Three proposed lower bounds for 4 spin-polarized electrons in a 2D trap

In the 2D continuum and in oscillator units, 4 spin-polarized electrons have H = Σ (pᵢ² + rᵢ²)/2 + Σ 3/rᵢⱼ, with six pairs. E is the lowest energy.
Test these claims.
(a) Keep 0.5 of the trap with the kinetic energy, which scales the energy without repulsion, 8, and 0.5 with the repulsion, for a classical minimum: E ≥ 8·√0.5 + 0.5^(1/3)·27/12^(1/3).
(b) Use 1/r ≥ 3/(2·2.8) − r²/(2·2.8³). Each electron's 3 partners reduce its spring constant by 9/2.8³, and the terms rᵢ·rⱼ average to zero, so E ≥ 8·√(1 − 9/2.8³) + 27/2.8.
(c) The ground state without repulsion, at 8, has a mean rᵢⱼ² of 14/3. By Jensen's inequality E ≥ 8 + 18/√(14/3).

Final and intermediate bounds are rounded outwards (lower ones down, upper ones up) unless marked otherwise, with their coefficients rounded in the safe direction. Gaps come from the printed bounds.

1. A determinant. Fill the unit oscillator's orbitals, labelled by right and left circular quanta: (0,0) (1,0) (0,1) (2,0) for all spins parallel. The pair distribution follows from the form factors ⟨a|e^(ik·r)|b⟩, quoted without e^(−x/2), where x = k²/2. Each mode contributes the Laguerre polynomial Lₙ(y) on the diagonal, and the squared modulus (m!/n!)y^(n−m)[Lₘ^(n−m)(y)]² between m < n quanta, with y = x/2. The squared form factors between different orbitals are x/2 for (0,0)(1,0), (0,0)(0,1); x²/8 for (0,0)(2,0); x²/4 for (1,0)(0,1); x − x²/2 + x³/16 for (1,0)(2,0); x³/16 for (0,1)(2,0).
The diagonal form factors sum to 4 − 2x + x²/8, whose square is 16 − 16x + 5x² − x³/2 + x⁴/64.
Exchange removes the sum of all squared moduli, 4 + 3x²/2 + x⁴/64.
Halving the rest, Σ⟨e^(ik·rᵢⱼ)⟩ = (6 − 8x + 7x²/4 − x³/4)e^(−x). By Fourier transformation, xʲe^(−x) adds to ⟨rˢ⟩ the Gaussian's value times (−s/2)(1 − s/2)…(j − 1 − s/2).
In Σ⟨1/rᵢⱼ⟩ the powers of x count as 1, 1/2, 3/4, 15/8 times √(π/2), which gives (6 − 4 + 21/16 − 15/32)·√(π/2) ≤ 3.5642.
No particle can lose a quantum, so the centre of mass is in its ground state, and the relative motion has the oscillator energy 4 + 3 = 7, half of it kinetic.

2. The upper bound. Stretching only the relative coordinates by t gives ⟨H⟩ ≤ 1 + 7/(2t²) + 7t²/2 + 10.693/t. At t = 1.32, E ≤ 17.208.

3. A bound that holds. 1/r is convex in r², so 1/r ≥ 3/(2d) − r²/(2d³) for any d > 0, which leaves a solvable oscillator. The sum of rᵢⱼ² is the particle number times the sum of squared distances from the centre of mass, so only the relative modes soften, to a frequency Ω. Here Ω² = 1 − 12/d³ and the constant is 27/d. Filling shells, the relative modes give at least 7Ω. At and near the optimized d:
d = 2.4: Ω = √(1 − 12/2.4³) ≥ 0.3632 and E ≥ 1 + 7·0.3632 + 27/2.4 ≥ 14.792
d = 2.7: Ω = √(1 − 12/2.7³) ≥ 0.6247 and E ≥ 1 + 7·0.6247 + 27/2.7 ≥ 15.372
d = 3.4: Ω = √(1 − 12/3.4³) ≥ 0.8334 and E ≥ 1 + 7·0.8334 + 27/3.4 ≥ 14.774

4. The claims.
(a) comes to 15.017 (rounded down), and is sound. The trap is at least Σ rᵢⱼ²/8, and each of the 6 terms 0.5r²/8 + 3/r is bounded by its own minimum.
(b) comes to about 15.788, which the bounds here don't decide. The argument fails. Σ rᵢ·rⱼ over pairs can be as low as −Σ rᵢ²/2, which replaces 3 by 4 for the relative modes.
(c) comes to about 16.332, which the bounds here don't decide. The argument fails. Jensen's inequality needs the mean rᵢⱼ² of the interacting state, which is free to expand.

Result: 15.372 ≤ E ≤ 17.208. Relative to the trial energy's rise above the free level, 17.208 − 8 = 9.208, the gaps are 19.9% (tangent) and 23.8% (claim (a)).